Bounds on the charge gap of a six-site cluster with 10 bonds in the Hubbard model

The six sites have one orbital each, and the 10 bonds are 1–2–3–4–5–6, 1–4, 1–5, 1–6, 2–4 and 2–5. The Hamiltonian is H = −t Σ hᵢⱼ + U Σ nᵢ↑nᵢ↓, where hᵢⱼ = Σσ (c†ᵢσ cⱼσ + h.c.) hops along a bond. Here t = −1 and U = 12, so energies are in units of |t|.

E(N) is the lowest energy of this finite lattice model with N electrons and any spin. We bound Δ = E(7) + E(5) − 2E(6).

Bounds are rounded outwards (lower ones down, upper ones up). Differences and percentages come from the printed numbers.

The one-electron levels are −2, −1 (twice), −0.562, 1 and 3.562, so six free electrons close a shell below a gap of 0.438.

energy | N = 5 | N = 6 | N = 7 | second difference
free electrons | −7.000 | −8.000 | −8.562 | 0.438
least interaction energy | 0 | 0 | 12 | 12
best determinant found (upper bounds) | −3.615 | −1.299 | 9.184 | 8.167
Lanczos vector (upper bounds) | −3.903 | −1.672 | 8.040 | 7.481

The Lanczos vectors have spins 1/2, 0 and 1/2. To prove Δ > 0, lower bounds on E(5) and E(7) must add up to more than 2×(−1.672) = −3.344. For each N we minimize ⟨H⟩ over moments for which ⟨A†B⟩ is a positive semidefinite matrix and ⟨A†(Σnᵢ − N)⟩ = 0, averaging over the eight permutations of the sites that preserve H, and verify the dual solution in interval arithmetic. For N = 5 and 7 every multiplet has a member with total Sᶻ = ½, so that is fixed too. Operators that lead to an impossible sector are set to annihilate the state. Rung 0 draws A and B from 1, cᵢσ, nᵢ, nᵢ↑nᵢ↓, cᵢ↑cᵢ↓ and the spins Sᵢ, and each later rung adds a family, all together with adjoints, spin-rotated images and i ↔ j.

rung | added | most moments | seconds | E(5) ≥ | E(6) ≥ | E(7) ≥ | Δ ≥ | Δ ≤
0 | – | 62 | 0.1 | −6.873 | −7.373 | 3.627 | 0.098 | 18.883
1 | nᵢ↓cᵢ↑ on the 6 sites | 86 | 0.1 | −5.295 | −2.765 | 6.971 | 5.020 | 9.667
2 | Sᶻᵢcⱼ↑ + S⁻ᵢcⱼ↓ on the 10 bonds | 191 | 0.3 | −4.197 | −1.801 | 7.696 | 6.843 | 7.739
3 | Sᶻᵢcₖ↑ + S⁻ᵢcₖ↓ on the 4 pairs i, k two bonds apart | 266 | 0.6 | −4.183 | −1.708 | 7.790 | 6.951 | 7.553
4 | nᵢcⱼ↑ on the 10 bonds | 408 | 1.0 | −4.134 | −1.698 | 7.886 | 7.096 | 7.533
5 | Sᶻᵢ(nⱼ↓ − ½)cⱼ↑ + S⁻ᵢ(nⱼ↑ − ½)cⱼ↓ on the 10 bonds | 623 | 3.0 | −3.984 | −1.683 | 7.954 | 7.314 | 7.503
6 | c†c and cc on all 15 pairs (the D, Q and G conditions) | 707 | 5.0 | −3.973 | −1.680 | 7.978 | 7.349 | 7.497
7 | three-site density matrices, ρ ⪰ 0 on the 14 connected triples | 838 | 6.7 | −3.954 | −1.678 | 8.001 | 7.391 | 7.493
8 | the spin-½ parts of c†cc, one factor per site, on the 14 connected triples | 1518 | 53 | −3.935 | −1.675 | 8.020 | 7.429 | 7.487

Rung 0 is the first to prove Δ > 0. By the last, six electrons are favoured over both 5 and 7 for every chemical potential between −1.672 + 3.935 = 2.263 and 8.020 + 1.672 = 9.692. From rung 1 on, the interaction provably widens the free gap of 0.438. Rung 2 shows that the determinants' 8.167 is too high. The last brackets on the three energies are 0.032, 0.003 and 0.020 wide, which makes that on Δ 0.058 wide, or 0.78% of the trial states' |Δ|.

Rung 8 gives these bounds when it is told less about the sector.

rung 8 with | E(5) ≥ | E(6) ≥ | E(7) ≥ | Δ ≥ | Δ ≤
no condition on Sᶻ | −3.938 | −1.675 | 7.998 | 7.404 | 7.487
only ⟨Σnᵢ⟩ = N | −3.939 | −1.675 | 7.985 | 7.390 | 7.487

These are some of the last rung's uncertified moments, with the symmetry-averaged trial states' in brackets.

moment | N = 5 | N = 6 | N = 7
⟨n₁⟩ | 0.794 (0.789) | 0.997 (0.997) | 1.204 (1.206)
⟨n₃⟩ | 0.911 (0.921) | 1.005 (1.005) | 1.092 (1.089)
Σ⟨nᵢ↑nᵢ↓⟩ | 0.047 (0.048) | 0.121 (0.121) | 1.096 (1.095)

Around other electron numbers, rung 8 gives:

N | E(N) ≥ | E(N) ≤ | Δ ≥ | trial Δ | Δ ≤
2 | −3.583 | −3.582 | – | – | –
3 | −4.043 | −4.042 | −0.061 | −0.059 | −0.057
4 | −4.562 | −4.561 | 1.144 | 1.177 | 1.179
5 | −3.935 | −3.903 | 1.569 | 1.573 | 1.637
6 | −1.675 | −1.672 | 7.429 | 7.481 | 7.487
7 | 8.020 | 8.040 | 0.171 | 0.176 | 0.216
8 | 17.926 | 17.928 | 1.654 | 1.675 | 1.679
9 | 29.490 | 29.491 | 0.829 | 0.832 | 0.834
10 | 41.885 | 41.886 | – | – | –